Ground state of 3 logarithmic charges on the half-line x > −1 beside 2 fixed charges

3 classical unit charges move on the half-line x > −1, with the pair energy −ln|x − x′|. Each also has the energy U(x) = (1/2)x − 2 ln|x + 1| − (1/2) ln|x|, from a uniform field, a charge 2 fixed at −1 and a charge 1/2 fixed at 0. Find the lowest energy E₀, and how many charges lie on each side of 0.

Bounds, including the cost of any other n, are rounded outwards (lower ones down, upper ones up). Gaps come from the printed bounds.

With the order fixed, and the number n of charges left of 0, every term is convex, so the energy lies above its tangent plane and a stationary point is that sector's minimum. Following Stieltjes, let y = Π(x − x_i). The force on x_i from the other mobile charges is y″/(2y′), and must equal U′ = 1/2 − 2/(x + 1) − (1/2)/x. So (x² + x)y″ + (−x² + 4x + 1)y′ vanishes at all 3 zeros of y, and is a multiple of y. The leading power fixes the factor as −3x + λ, with λ still free.

Moving −3xy to the left leaves a tridiagonal eigenvalue problem for λ:
1 ↦ 3x
x ↦ 2x² + 4x + 1
x² ↦ x³ + 10x² + 4x
x³ ↦ 18x³ + 9x²
The leading minors of λ minus this matrix, by the three-term recursion, are
λ
λ² − 4λ − 3
λ³ − 14λ² + 29λ + 30
λ⁴ − 32λ³ + 272λ² − 456λ − 513

The last has 4 real roots. Each gives a y with a different n, as isolating its zeros in interval arithmetic shows, so every sector is covered. Σx and E use the unrounded zeros.
λ | Σx | zeros | n | E, at least
−0.755 | 18.755 | 2.062, 5.566, 11.127 | 0 | −9.214283
3.498 | 14.502 | −0.262, 4.558, 10.207 | 1 | −7.3074
10.201 | 7.799 | −0.514, −0.119, 8.433 | 2 | −1.9696
19.056 | −1.056 | −0.662, −0.325, −0.069 | 3 | 7.6483
Each sector attains its E, so −9.214283 ≤ E₀ ≤ −9.214282, with n = 0. Any other n costs at least 1.9 more. For n = 0, y ≈ x³ − 18.75x² + 96.35x − 127.7.

Cluster bounds, for comparison. Averaging over all subsets of m charges, E is 6/(m(m − 1)) times the mean energy of a subset in the weaker field tU, with t = (m − 1)/2. The same equation gives a subset's minimum. The last column is the gap per pair, relative to the unit coupling.
m | t | best positions | minimum | factor | lower bound | gap
2 | 1/2 | 2.515, 9.983 | −3.34530 | 3 | −10.036 | 27%